Conserved strings in an Ising model with transverse fields on some sites on an open ladder of three rungs

Each site has a spin ½ with Pauli matrices X, Y, Z, and a string is a product of these. Find the lowest eigenvalue E₀, and the next, of
  (a) H = 2Z₁Z₂ + 2Z₁Z₃ + Z₂Z₄ + Z₃Z₄ + Z₃Z₅ + 2Z₄Z₆ + Z₅Z₆ − 2X₆
  (b) H = −3Z₁Z₂ − 2Z₁Z₃ − 2Z₂Z₄ − Z₃Z₄ − 2Z₃Z₅ − 2Z₄Z₆ − Z₅Z₆ − 2X₂ − X₆
  (c) H = 2Z₁Z₂ + Z₁Z₃ + Z₂Z₄ + Z₃Z₄ + Z₃Z₅ + Z₄Z₆ + 2Z₅Z₆ − 4X₆

Lower bounds are rounded down. Percentages come from the rounded numbers as printed.

(a) A sum Σ aP of mutually anticommuting strings squares to Σ a², so it is at least −√(Σ a²). Splitting the terms into such groups,
  −2X₆ + 2Z₄Z₆ ≥ −√(4 + 4) = −2√2
  2Z₁Z₂ + 2Z₁Z₃ + Z₂Z₄ + Z₃Z₄ + Z₃Z₅ + Z₅Z₆ ≥ −8 (term by term)
and E₀ ≥ −8 − 2√2 ≥ −10.8285.

The independent strings q₁ = Z₁Z₂, q₂ = Z₁Z₃, q₃ = Z₂Z₄ and q₄ = Z₃Z₅ commute with each other and with every term, so each can be set to ±1. Since Z₅Z₆ = q₁q₂q₃q₄·Z₄Z₆, Z₁Z₂ = q₁, Z₁Z₃ = q₂, Z₂Z₄ = q₃, Z₃Z₄ = q₁q₂q₃, Z₃Z₅ = q₄,
  H = 2q₁ + 2q₂ + q₃ + q₁q₂q₃ + q₄ + (2 + q₁q₂q₃q₄)Z₄Z₆ − 2X₆.
Here Z₄Z₆ and X₆ anticommute. In a sector their sum is traceless, and gives a square root with either sign.

Each row is a sector. Its lowest level is the constant, if any, minus the length of each vector of coefficients.
q₁ q₂ q₃ q₄ | constant | coefficients of Z₄Z₆, X₆ | lowest level
+ + + + | 7 | (3, −2) | 7 − √13 ≈ 3.394
+ + + − | 5 | (1, −2) | 5 − √5 ≈ 2.764
+ + − + | 3 | (1, −2) | 3 − √5 ≈ 0.764
+ + − − | 1 | (3, −2) | 1 − √13 ≈ −2.606
+ − + + | 1 | (1, −2) | 1 − √5 ≈ −1.236
+ − + − | −1 | (3, −2) | −1 − √13 ≈ −4.606
+ − − + | 1 | (3, −2) | 1 − √13 ≈ −2.606
+ − − − | −1 | (1, −2) | −1 − √5 ≈ −3.236
− + + + | 1 | (1, −2) | 1 − √5 ≈ −1.236
− + + − | −1 | (3, −2) | −1 − √13 ≈ −4.606
− + − + | 1 | (3, −2) | 1 − √13 ≈ −2.606
− + − − | −1 | (1, −2) | −1 − √5 ≈ −3.236
− − + + | −1 | (3, −2) | −1 − √13 ≈ −4.606
− − + − | −3 | (1, −2) | −3 − √5 ≈ −5.236
− − − + | −5 | (1, −2) | −5 − √5 ≈ −7.236
− − − − | −7 | (3, −2) | −7 − √13 ≈ −10.606

Each choice of the q's and of the roots' signs holds two states. So E₀ = −7 − √13 ≈ −10.6056, with two states. The next level is −5 − √5, and the gap is 2 − √5 + √13 ≈ 3.3695. The first bound was 2.1% too low.

(b) Grouping the terms,
  −2X₂ − 3Z₁Z₂ ≥ −√(4 + 9) = −√13
  −X₆ − 2Z₄Z₆ ≥ −√(1 + 4) = −√5
  −2Z₁Z₃ − 2Z₂Z₄ − Z₃Z₄ − 2Z₃Z₅ − Z₅Z₆ ≥ −8 (term by term)
and E₀ ≥ −8 − √5 − √13 ≥ −13.8417.

The independent strings q₁ = Z₁Z₃, q₂ = Z₁Z₄ and q₃ = Z₃Z₅ commute with each other and with every term, so each can be set to ±1. Since Z₂Z₄ = q₂·Z₁Z₂, Z₅Z₆ = q₁q₂q₃·Z₄Z₆, Z₁Z₃ = q₁, Z₃Z₄ = q₁q₂, Z₃Z₅ = q₃,
  H = −2q₁ − q₁q₂ − 2q₃ + (−3 − 2q₂)Z₁Z₂ − 2X₂ + (−2 − q₁q₂q₃)Z₄Z₆ − X₆.
Here Z₁Z₂ and X₂ anticommute, and Z₄Z₆ and X₆ anticommute, while the two groups commute. In a sector both groups and their product are traceless, so each gives a square root with either sign.

q₁ q₂ q₃ | constant | coefficients of Z₁Z₂, X₂ | coefficients of Z₄Z₆, X₆ | lowest level
+ + + | −5 | (−5, −2) | (−3, −1) | −5 − √10 − √29 ≈ −13.547
+ + − | −1 | (−5, −2) | (−1, −1) | −1 − √2 − √29 ≈ −7.799
+ − + | −3 | (−1, −2) | (−1, −1) | −3 − √2 − √5 ≈ −6.650
+ − − | 1 | (−1, −2) | (−3, −1) | 1 − √5 − √10 ≈ −4.398
− + + | 1 | (−5, −2) | (−1, −1) | 1 − √2 − √29 ≈ −5.799
− + − | 5 | (−5, −2) | (−3, −1) | 5 − √10 − √29 ≈ −3.547
− − + | −1 | (−1, −2) | (−3, −1) | −1 − √5 − √10 ≈ −6.398
− − − | 3 | (−1, −2) | (−1, −1) | 3 − √2 − √5 ≈ −0.650

Each choice of the q's and of the roots' signs holds two states. So E₀ = −5 − √10 − √29 ≈ −13.5474, with two states. The next level is −1 − √2 − √29, and the gap is 4 − √2 + √10 ≈ 5.7481. The first bound was 2.2% too low.

(c) Grouping the terms,
  −4X₆ + 2Z₅Z₆ ≥ −√(16 + 4) = −2√5
  2Z₁Z₂ + Z₁Z₃ + Z₂Z₄ + Z₃Z₄ + Z₃Z₅ + Z₄Z₆ ≥ −7 (term by term)
and E₀ ≥ −7 − 2√5 ≥ −11.4722.

The independent strings q₁ = Z₁Z₂, q₂ = Z₁Z₃, q₃ = Z₂Z₄ and q₄ = Z₃Z₅ commute with each other and with every term, so each can be set to ±1. Since Z₅Z₆ = q₁q₂q₃q₄·Z₄Z₆, Z₁Z₂ = q₁, Z₁Z₃ = q₂, Z₂Z₄ = q₃, Z₃Z₄ = q₁q₂q₃, Z₃Z₅ = q₄,
  H = 2q₁ + q₂ + q₃ + q₁q₂q₃ + q₄ + (1 + 2q₁q₂q₃q₄)Z₄Z₆ − 4X₆.
Here Z₄Z₆ and X₆ anticommute. In a sector their sum is traceless, and gives a square root with either sign.

q₁ q₂ q₃ q₄ | constant | coefficients of Z₄Z₆, X₆ | lowest level
+ + + + | 6 | (3, −4) | 1
+ + + − | 4 | (−1, −4) | 4 − √17 ≈ −0.123
+ + − + | 2 | (−1, −4) | 2 − √17 ≈ −2.123
+ + − − | 0 | (3, −4) | −5
+ − + + | 2 | (−1, −4) | 2 − √17 ≈ −2.123
+ − + − | 0 | (3, −4) | −5
+ − − + | 2 | (3, −4) | −3
+ − − − | 0 | (−1, −4) | −√17 ≈ −4.123
− + + + | 0 | (−1, −4) | −√17 ≈ −4.123
− + + − | −2 | (3, −4) | −7
− + − + | 0 | (3, −4) | −5
− + − − | −2 | (−1, −4) | −2 − √17 ≈ −6.123
− − + + | 0 | (3, −4) | −5
− − + − | −2 | (−1, −4) | −2 − √17 ≈ −6.123
− − − + | −4 | (−1, −4) | −4 − √17 ≈ −8.123
− − − − | −6 | (3, −4) | −11

Each choice of the q's and of the roots' signs holds two states. So E₀ = −11, with two states. The next level is −4 − √17, and the gap is 7 − √17 ≈ 2.8769. The first bound was 4.3% too low.